Moment bounds for a ligand-bridged chain of three spin-1 ions, with a hole

The cluster has eight orbitals and nine electrons, with model parameters in eV:
- ions A, B and C: orbitals d₁ and d₂ at ε = −3.8; U = 4, J = 0.6
- ligands L and M: orbital p at ε = −4; U = 4
Each atom has Σ εᵢnᵢ + U Σ nᵢ↑nᵢ↓, plus Kanamori's (U − 5J/2)nᵢnⱼ − 2J Sᵢ·Sⱼ + J(c†ᵢ↑c†ᵢ↓cⱼ↓cⱼ↑ + h.c.) for each pair of its orbitals. The hopping −t Σσ (c†ᵢσ cⱼσ + h.c.) has t = 1 for A(d₁)–L(p), B(d₁)–L(p), B(d₁)–M(p) and C(d₁)–M(p).

E(S) is this finite model's lowest energy with total spin S, measured from −24.2 eV, the rounded minimum without hopping. Do high-degree operators on single atoms or bilinears between atoms give the better lower bound?

Bounds are rounded outwards (lower ones down, upper ones up). Gaps and percentages come from the printed numbers, and those marked ≤ are rounded up.

Writing n(s) for n electrons with spin s, the interacting atoms have these lowest energies at and near their fillings:
- A, B and C: 1(1/2) at −3.8; 2(0) at −4.2; 2(1) at −5.4; 3(1/2) at −2.4
- L and M: 0(0) at 0; 1(1/2) at −4; 2(0) at −4

Without hopping, a lowest state has 2(1) on A, 1(1/2) on L, 2(1) on B, 2(0) on M and 2(1) on C, at −5.4 − 4 − 5.4 − 4 − 5.4. With it, numerical eigenvectors give E(1/2) ≤ −2.3270, E(3/2) ≤ −2.3246, E(5/2) ≤ −2.3038 and E(7/2) ≤ −0.7912. For certified lower bounds we minimize ⟨H⟩ over symmetric moments that make ⟨X†Y⟩ positive semidefinite for X and Y in one list for the whole cluster, in a state annihilated by Σnᵢ − 9, by the total Sᶻ − S and S⁺, and by operators that lead to an impossible sector. The list always has 1, c, c† and the bilinears within each atom.

One route adds the bilinears between atoms, which gives the D, Q and G conditions. The other makes each interacting atom's density matrix positive, and adds the spin-½ parts of its cubic operators c†cc and quintic ones c†c†ccc, with adjoints, in which just one orbital, a hopping one, appears an odd number of times. For example, with A's orbitals numbered in order, the commutator of c₁↑ with that atom's energy is −3.8c₁↑ + 4n₁↓c₁↑ + 2.2n₂↑c₁↑ + 2.8n₂↓c₁↑ − 0.6S⁻₂c₁↓ + 0.6c†₁↓c₂↓c₂↑. Spin dressing adds Sᶻc↑ + S⁻c↓, with an ion's spin and another atom's hopping electron.

constraints | moments for each S | seconds | E(1/2) ≥ | E(3/2) ≥ | E(5/2) ≥ | gap/|E(1/2)|
atomic density matrices | 130, 130, 130 | 0.4 | −4.742 | −4.456 | −3.878 | 104%
those + cubic | 264, 264, 264 | 0.9 | −2.842 | −2.815 | −2.531 | 22%
those + cubic + quintic | 484, 484, 484 | 1.6 | −2.837 | −2.809 | −2.526 | 22%
DQG | 438, 438, 438 | 2.1 | −2.522 | −2.448 | −2.3039 | 8.4%
DQG + atomic density matrices | 448, 448, 448 | 3.6 | −2.517 | −2.445 | −2.3039 | 8.2%
both routes | 746, 746, 746 | 5.1 | −2.501 | −2.438 | −2.3039 | 7.5%
both + spin dressing | 1046, 1046, 1046 | 12 | −2.4247 | −2.4077 | −2.3039 | 4.2%

For the doublet, which hopping takes down to −2.33 eV, the atomic route leaves 2.6 times the gap that DQG does. The trial states put the quartet 2.4 meV above the doublet, but the best bracket on E(3/2) is 83.1 meV wide, so the table doesn't prove that order. These are some uncertified optimal moments for S = 1/2, each rounded on its own, where a hop is Σσ (c†c + h.c.).

mean of | first row | with cubic | DQG | last row | trial state, symmetrized
electrons in A(d₁) | 1.000 | 1.021 | 1.004 | 1.008 | 1.003
electrons in A(d₂) | 1.000 | 1.000 | 1.002 | 1.000 | 1.000
electrons in L(p) | 1.500 | 1.515 | 1.514 | 1.524 | 1.541
electrons in B(d₁) | 1.000 | 0.929 | 0.957 | 0.937 | 0.912
electrons in B(d₂) | 1.000 | 1.000 | 1.002 | 1.000 | 1.000
spin squared on A | 1.984 | 1.841 | 1.836 | 1.837 | 1.860
spin squared on B | 1.984 | 1.659 | 1.630 | 1.571 | 1.541
hop A(d₁)–L(p) | 1.298 | 0.994 | 0.841 | 0.800 | 0.731
hop L(p)–B(d₁) | 1.087 | 0.984 | 1.005 | 1.033 | 1.066
spin product of A and B | −0.751 | −0.574 | −0.418 | −0.249 | −0.096

Scaling every hopping changes the comparison as follows.

S | factor | E(S) ≤ | with cubic | gap | DQG | gap
1/2 | 0.25 | −0.2077 | −0.2982 | 44% | −0.2563 | 23%
1/2 | 0.5 | −0.7446 | −1.003 | 35% | −0.859 | 15%
1/2 | 2 | −6.4467 | −7.098 | 10% | −6.667 | 3.4%
1/2 | 4 | −16.2892 | −16.739 | 2.8% | −16.445 | 0.96%
3/2 | 0.25 | −0.2104 | −0.2960 | 41% | −0.2533 | 20%
3/2 | 0.5 | −0.7509 | −0.993 | 32% | −0.8399 | 12%
3/2 | 2 | −6.3878 | −7.046 | 10% | −6.505 | 1.8%
3/2 | 4 | −16.2416 | −16.658 | 2.6% | −16.2959 | 0.33%
5/2 | 0.25 | −0.21261 | −0.2840 | 34% | −0.21262 | ≤0.01%
5/2 | 0.5 | −0.75457 | −0.911 | 21% | −0.75458 | ≤0.01%
5/2 | 2 | −6.08541 | −6.328 | 4.0% | −6.08542 | ≤0.01%
5/2 | 4 | −14.46963 | −14.646 | 1.2% | −14.46964 | ≤0.01%